Hydrogen near a hard wall

Let r₁ and r₂ be the distances from z = −1.5 and z = 1.5 on the axis. An electron is kept to z > 0, with ψ = 0 on the boundary and H = −½∇² − 1/r₂, in atomic units. Enclose E, the lowest level with L_z = 2, in the 3D continuum.

Bounds are rounded outwards (lower ones down, upper ones up), as are the least and greatest ratios before they are added. Gaps come from the printed numbers.

Removing the wall gives E ≥ −1/18. Moving it up to the nucleus instead gives E ≤ −1/32.

With ξ, η = (r₁ ± r₂)/3 and ψ = (x + iy)² f(ξ)g(η), 2r₁r₂(H − ε)ψ/ψ = α(ξ) + β(η), where
  αf = (1 − ξ²)f″ − 6ξf′ − (4.5εξ² + 3ξ)f,
  βg = (η² − 1)g″ + 6ηg′ + (4.5εη² − 3η)g.
For positive f and g that vanish at the wall, min α + min β ≥ 0 proves E ≥ ε, and max α + max β ≤ 0 proves E ≤ ε, since (H − ε)ψ/ψ then has one sign (Barta). Write ε = −p²/4.5. Put t = (ξ − 1)/(ξ + 1) in f and η = 1 − t in g, with derivatives in t from now on. The form f = e^(−pξ)(ξ + 1)^σ u(t), with σ = 1.5/p − 3, keeps α bounded. When a quotient's numerator and denominator are expanded in t^j(1 − t)^(n − j), it is a weighted mean of the ratios of their coefficients.

At p = 0.402:
  4489αu = −(4489t − 8978t² + 4489t³)u″ − (13467 − 9630.312t − 11055t²)u′ − (11763.091644 + 8967t)u,
  u = 5 + 2t,
  α = (−85749.45822 − 49100.559288t + 4176t²)/[4489(5 + 2t)],
  with ratios −85749.45822/22445 ≈ −3.820, −220599.475728/53868 ≈ −4.095, −130674.017508/31423 ≈ −4.159.
  βg = −(2t − t²)g″ − (6 − 6t)g′ − (3.161604 − 3.323208t + 0.161604t²)g, and a finite β needs g″(1) = 0,
  g = (1 − t)(22 − 5t + 2t² − t³ + t⁴) = 22 − 27t + 7t² − 3t³ + 2t⁴ − t⁵,
  β = (92.444712 − 23.081404t + 49.505464t² − 81.38396t³ + 43.19198t⁴ + 3.484812t⁵ − 0.161604t⁶)/(22 − 5t + 2t² − t³ + t⁴),
  with ratios 92.444712/22 ≈ 4.202, 531.586868/127 ≈ 4.186, 1320.769124/307 ≈ 4.302, 1734.718096/397 ≈ 4.370, 1251.929524/290 ≈ 4.317, 483/114 ≈ 4.237, 84/19 ≈ 4.421.
Since −4.16 + 4.18 > 0, E ≥ −0.035912.

At p = 0.397:
  157609αu = −(157609t − 315218t² + 157609t³)u″ − (472827 − 320155.092t − 402955t²)u′ − (440580.765119 + 340827t)u,
  u = 7 + 4t,
  α = (−4975373.355833 − 2867491.692476t + 248512t²)/[157609(7 + 4t)],
  with ratios −4975373.355833/1103263 ≈ −4.510, −12818238.404142/2836962 ≈ −4.518, −7594353.048309/1733699 ≈ −4.380.
  βg = −(2t − t²)g″ − (6 − 6t)g′ − (3.157609 − 3.315218t + 0.157609t²)g,
  g = (1 − t)(20 − 5t + 2t² − t³ + t⁴) = 20 − 25t + 7t² − 3t³ + 2t⁴ − t⁵,
  β = (86.84782 − 29.907595t + 49.956512t² − 81.42391t³ + 43.211955t⁴ + 3.472827t⁵ − 0.157609t⁶)/(20 − 5t + 2t² − t³ + t⁴),
  with ratios 86.84782/20 ≈ 4.342, 491.179325/115 ≈ 4.271, 1203.135837/277 ≈ 4.343, 1556.282588/357 ≈ 4.359, 1102.320647/260 ≈ 4.240, 417/102 ≈ 4.088, 72/17 ≈ 4.235.
Since −4.38 + 4.36 < 0, E ≤ −0.035024.

Polynomials fitted to flatten α and β do better, and are checked exactly. Numerical solutions guide the fits and each ε. The ranges are taken at ε ≈ E, and gaps are relative to the free level's binding 1/18.
degree | range of α | range of β | lower | upper | relative gap | seconds
2 | 0.0014 | 3.2 | −0.0406 | −0.0305 | 0.18 | 0.1
3 | 9.3e-6 | 0.69 | −0.0357 | −0.0336 | 0.038 | 0.1
4 | 3.2e-7 | 0.23 | −0.03574 | −0.03507 | 0.012 | 0.1
6 | 2.7e-9 | 0.013 | −0.035445 | −0.035406 | 7.0e-4 | 0.1
8 | 5.2e-11 | 6.6e-4 | −0.0354272 | −0.0354251 | 3.8e-5 | 0.2
11 | 4.0e-13 | 6.4e-6 | −0.035426176 | −0.035426157 | 3.4e-7 | 0.2
α and β approach the separation constants −4.287 and 4.287 (uncertified).

Varying the nucleus's z:
nucleus's z | lower | upper
1.05 | −0.034063 | −0.034062
1.35 | −0.034962 | −0.034961
1.5 | −0.035427 | −0.035426
2.1 | −0.037382 | −0.037381